Bounds on the magnetization of the extended Hubbard model of polyacene

An infinite chain of C4H2 units is modelled by one π orbital on each of the sites A, B, C, D (carbon). Each cell's bonds, with the far end's cell offset in brackets, are of two types:
  α: A–B, C–D, B–A(1), D–C(1), with t = 2.4
  β: A–C, with t = 2.2
Coordination numbers are 3 for A and C, and 2 for B and D.

  H = Σ_bonds [−t T_ij + V q_i q_j] + Σ_sites (U/2) q_i²,

with T_ij = Σ_σ (c†_iσ c_jσ + h.c.) and q_i = n_i − 1. Here V = 1 and U = 5. Energies are in eV. There are n = 5/4 electrons per site, or 5 per cell (the neutral chain has 4 per cell, so it is doped). Let m be twice the total Sᶻ per site, and e(m) the lowest energy per site at that m. How large can m be in a ground state, with and without a field term −b m?

Bounds are rounded outwards (lower ones down, upper ones up), the lines' intercepts down and trial values Φ up. Percentages come from the printed numbers, and the percentage of saturation is rounded up.

Lower bounds come from Anderson's argument. In a symmetry-averaged state equivalent terms have equal means, so one cell of H − μ Σ q_i − 2bSᶻ has the same mean as any cluster operator h with the same total coefficient for each type of term. That mean is at least the lowest level of h over all particle numbers. The equivalent sites are A ~ C and B ~ D. The coefficients are optimized on the sites B0 A1 B1 C1, and then on A0 B0 C0 D0 A1 B1 C1, there with T_ij and S_i·S_j allowed on further pairs (S_i the spin at i), in 7 s a point. Sites are named by position, so B1 is site B of cell 1. Upper bounds are from matrix-product states of bond dimension up to 56. The gap between the two is given relative to the energy 2.598 that the lowest trial state gains over uncorrelated sites, filled at random so as to minimize just the on-site terms. These have energy 0.703.

At m = 1/12, with sites numbered from 1 as listed, the coefficients on four sites, at μ = 2.44 and b = 0.81, round to
  h = −9.6(T_12 + T_23)/2 − 2.2 T_24 + 4.97 q_2² + 0.03 q_4² + 5(q_1² + q_3²)/2 + 4(q_1 q_2 + q_2 q_3)/2 + q_2 q_4 − 4.83 q_2 − 0.05 q_4 − 4.88(q_1 + q_3)/2 − 3.41 Sᶻ_2 + 0.17 Sᶻ_4 − 3.24(Sᶻ_1 + Sᶻ_3)/2.
With 0, 1, 2, … electrons the lowest levels are about 24.76, 4.36, −7.58, −12.06, −12.472, −12.474, −12.476, −6.97, 5.24. The proved minimum gives e ≥ [−12.4762 + 2.44 + 0.81 × 1/3]/4 ≥ −2.442. A separate certificate, not shown, has less rounded coefficients, and its own minimum over all particle numbers gives −2.441.

At m = 7/12, the coefficients on four sites, at μ = 3.61 and b = 3.02, round to
  h = −9.6(T_12 + T_23)/2 − 2.2 T_24 + 5.59 q_2² − 0.59 q_4² + 5(q_1² + q_3²)/2 + 4(q_1 q_2 + q_2 q_3)/2 + q_2 q_4 − 5.96 q_2 − 1.26 q_4 − 7.22(q_1 + q_3)/2 − 9.85 Sᶻ_2 − 2.23 Sᶻ_4 − 12.08(Sᶻ_1 + Sᶻ_3)/2.
The levels are about 29.44, 4.43, −5.65, −13.45, −16.353, −16.356, −16.353, −13.76, 0.56. The proved minimum gives e ≥ [−16.3563 + 3.61 + 3.02 × 7/3]/4 ≥ −1.425. A separate certificate with less rounded coefficients gives −1.424.

The table's other lower bounds, including all those on 7 sites, come from separate certificates that are not shown. Unless stated otherwise, what follows uses the better lower bound in each row. Full polarization is m = 3/4. Each certificate holds at every m, as a line of slope b below e(m).
m | lower bound, 4 sites | lower bound, 7 sites | upper bound | gap | the better bound's line
0 | −2.474 | −2.186 | −1.895 | 11% | −2.186
1/12 | −2.441 | −2.168 | −1.877 | 11% | −2.202 + 0.4m
1/4 | −2.252 | −2.025 | −1.738 | 11% | −2.392 + 1.465m
5/12 | −1.862 | −1.703 | −1.487 | 8.3% | −2.612 + 2.181m
1/2 | −1.653 | −1.492 | −1.290 | 7.8% | −3.028 + 3.071m
7/12 | −1.424 | −1.208 | −1.053 | 6.0% | −3.259 + 3.515m
3/4 | −0.882 | −0.607 | −0.521 | 3.3% | –
At full polarization any large enough b will do, so no line is listed.

Without a field, no line may lie above a trial energy at the ground state's m. Here the state with m = 0 reaches −1.895, so m ≤ (−1.895 + 2.612)/2.181 ≤ 0.33. That is 44% of saturation at most. By convexity and spin reversal e(0) is the minimum, so full polarization costs at least −0.607 + 1.895 = 1.288 and at most −0.521 + 2.186 = 1.665 eV per site. To beat the state with m = 1/2, saturation needs b ≥ (−0.607 + 1.290)/0.25 ≥ 2.732.

In a field, m minimizes e − bm. A line a + sm and a trial value Φ of e − bm then require a + (s − b)m ≤ Φ.
  At b = 0.7 the state with m = 1/12 reaches −1.935, so m ≤ (−1.935 + 2.612)/(2.181 − 0.7) ≤ 0.46.
  At b = 1.4 the state with m = 1/4 reaches −2.088, so m ≤ (−2.088 + 3.259)/(3.515 − 1.4) ≤ 0.56.
  At b = 2.1 the state with m = 5/12 reaches −2.362, so m ≥ (−2.362 + 2.202)/(0.4 − 2.1) ≥ 0.09 and m ≤ (−2.362 + 3.259)/(3.515 − 2.1) ≤ 0.64.
  At b = 2.8 the state with m = 1/2 reaches −2.690, so m ≥ (−2.690 + 2.392)/(1.465 − 2.8) ≥ 0.22.

Convexity also brackets the field that holds a given m between chords (lower limits under 0.01 are left out):
  m = 1/12: b ≤ (−1.487 + 2.168)/(1/3) ≤ 2.05
  m = 1/4: b ≤ (−1.053 + 2.025)/(1/3) ≤ 2.92
  m = 5/12: b ≥ (−1.703 + 1.877)/(1/3) ≥ 0.52 and b ≤ (−0.521 + 1.703)/(1/3) ≤ 3.55
  m = 1/2: b ≥ (−1.492 + 1.738)/0.25 ≥ 0.98 and b ≤ (−0.521 + 1.492)/0.25 ≤ 3.89
  m = 7/12: b ≥ (−1.208 + 1.487)/(1/6) ≥ 1.67 and b ≤ (−0.521 + 1.208)/(1/6) ≤ 4.13